Local energies of the spin-(3/2, ½) Heisenberg ladder with unequal legs, and with single-ion anisotropy and a field along z

Each cell n ∈ ℤ has spins aₙ and bₙ of lengths 3/2 and ½ (ħ = 1), and

H = Σₙ [aₙ·aₙ₊₁ + 0.25 bₙ·bₙ₊₁ + 2 aₙ·bₙ − 0.5 (aᶻₙ)² − 0.75 (aᶻₙ + bᶻₙ)].

Bound the ground-state energy per cell, e, by Barta's inequality with Jastrow functions.

Bounds are rounded outwards (lower ones down, upper ones and ⟨H⟩ up). Gaps come from the printed bounds.

Turning a₁, b₂, a₃, b₄, … by π about z leaves no positive off-diagonal element. The ground state is then nonnegative, so for any ψ > 0, e is an average of the local energy Hψ/ψ per cell over configurations, and at least its minimum. For spins of length s and z component m, put ψ = φ Π √binomial(2s, s + m). A step from m to m ± 1 then contributes s ∓ m in place of a square root. A pattern lists the sites in the order a₁, b₁, a₂, … and repeats. Single and double arrows are m = ±½ and ±3/2.

For φ = 1 the local energy is 1.1875 on ⇑↑, −4.0625 on ⇑↓, −3.0625 on ↑↑, −4.3125 on ↑↓, −9.6875 on ⇑↑⇓↑, −12.5625 on ⇑↓⇓↑ and −8.9375 on ⇑↓⇓↓, and a search of all patterns finds nothing lower than −12.5625.

For φ = Πₙ u^((aᶻₙ)²), lowering aᶻₙ and raising aᶻₙ₊₁ multiplies φ by u^(−2aᶻₙ + 2aᶻₙ₊₁ + 2); lowering bᶻₙ and raising bᶻₙ₊₁, by 1; lowering aᶻₙ and raising bᶻₙ, by u^(−2aᶻₙ + 1) (with the values before the move).

pattern | local energy | at u = 3/2
⇑↑ | 1.1875 | 1.1875
⇑↓ | −1.0625 − 3u⁻² | −2.3958
↑↑ | −0.0625 − 3u² | −6.8125
↑↓ | −2.3125 − 2u² | −6.8125
⇑↓⇓↑ | −5.0625 − 4.5u⁻⁴ − 3u⁻² | −7.2847
↑↑↓↑ | −3.6875 − 0.5(u² + u⁴) | −7.3438
↑↓↓↑ | −5.0625 − 0.5u⁴ | −7.59375

Each piece of the local energy depends on at most three consecutive spins, so a configuration is a path through overlapping words, and the lowest is a cycle. The table shows a few, including the lowest from a search of them all, the pattern ↑↓↓↑, so e ≥ −7.59375.

For φ = Πₙ u^((aᶻₙ)²) v^(2 aᶻₙbᶻₙ) w^(2 bᶻₙaᶻₙ₊₁), lowering aᶻₙ and raising aᶻₙ₊₁ multiplies φ by u^(−2aᶻₙ + 2aᶻₙ₊₁ + 2) v^(−2bᶻₙ + 2bᶻₙ₊₁) w^(−2bᶻₙ₋₁ + 2bᶻₙ); lowering bᶻₙ and raising bᶻₙ₊₁, by v^(−2aᶻₙ + 2aᶻₙ₊₁) w^(−2aᶻₙ₊₁ + 2aᶻₙ₊₂); lowering aᶻₙ and raising bᶻₙ, by u^(−2aᶻₙ + 1) v^(2aᶻₙ − 1) w^(−2bᶻₙ₋₁ + 2aᶻₙ₊₁).

pattern | local energy | at u = 9/7, v = 9/10, w = 6/5
⇑↑ | 1.1875 | 1.1875
⇑↓ | −1.0625 − 3u⁻²v²w⁴ | −4.1107
↑↑ | −0.0625 − u²v⁻² − 2u² | −5.4094
↑↓ | −0.3125 − 2(w² + u²) | −6.4986
⇑↓⇓↑ | −4.9375 − 4.5u⁻⁴v²w⁻² − 3u⁻²v²w⁻⁴ − 0.125v⁶w⁻⁶ | −6.5950
↑↑↓↑ | −3.6875 − 0.5(u²v⁻²w² + u⁴) | −6.5232
↑↑↓↓ | 0.0625 − 2.125v⁻²w² − u²v⁻² − 0.5u⁴v²w⁻² | −6.5246

With words of five spins, the search finds no cycle below the pattern ⇑↓⇓↑, so e ≥ −6.5950.

A matrix-product state of bond dimension 32 gives e ≤ −5.739. Each row below optimizes one factor for every product of z components of its type, but for the conserved total, whose factor affects only ⟨H⟩ and is tuned for that. Distances count places in the order above. The factors printed above were simplified, so a row of the same type can do better. A gap is the distance to −5.739 as a fraction of that bound's depth below the infinite-temperature energy of −0.625.

products | factors | e ≥ | gap | some lowest patterns | ⟨H⟩ in ψ | time without ⟨H⟩
one site, degree ≤ 2 | 2 | −7.408 | 33% | ⇑↓⇓↑, ↑↓↓↑ | −3.649 | 0.02 s
pairs, distance ≤ 1 | 4 | −6.557 | 16% | ↑↓, ↓↑, ⇑↓⇓↑ | −4.194 | 0.02 s
pairs, distance ≤ 2 | 6 | −6.050 | 6.1% | ⇑↓⇓↑, ⇑↓↑↓↑↓↑↓, ↑↑↓↑↑↑⇓↑ | −5.289 | 0.06 s
pairs, distance ≤ 3 | 8 | −5.996 | 5.0% | ⇑↓⇓↑, ⇑↓⇑↓↓↓↑↑⇓↑, ↑↑↑↑↓↓↑↑↓↑↓↓ | −5.307 | 0.4 s
degree ≤ 4, distance ≤ 1 | 9 | −6.452 | 14% | ↑↓, ↓↑, ⇑↑⇓↓ | −4.452 | 0.2 s
degree ≤ 4, distance ≤ 2 | 21 | −5.959 | 4.3% | ↓↑, ⇑↓↓↓, ⇑↓⇓↑ | −5.251 | 2 s

So local energies and that state give −5.959 ≤ e ≤ −5.739. The lower bound comes from the optimized factors of the row “degree ≤ 4, distance ≤ 2”, by a separate certificate that is not printed. For comparison, locally translation-invariant density matrices on six spins give e ≥ −5.835 (0.6 s), a gap of 0.096, which is 2.3 times narrower than the 0.220 of local energies. Altogether, with those density matrices, −5.835 ≤ e ≤ −5.739.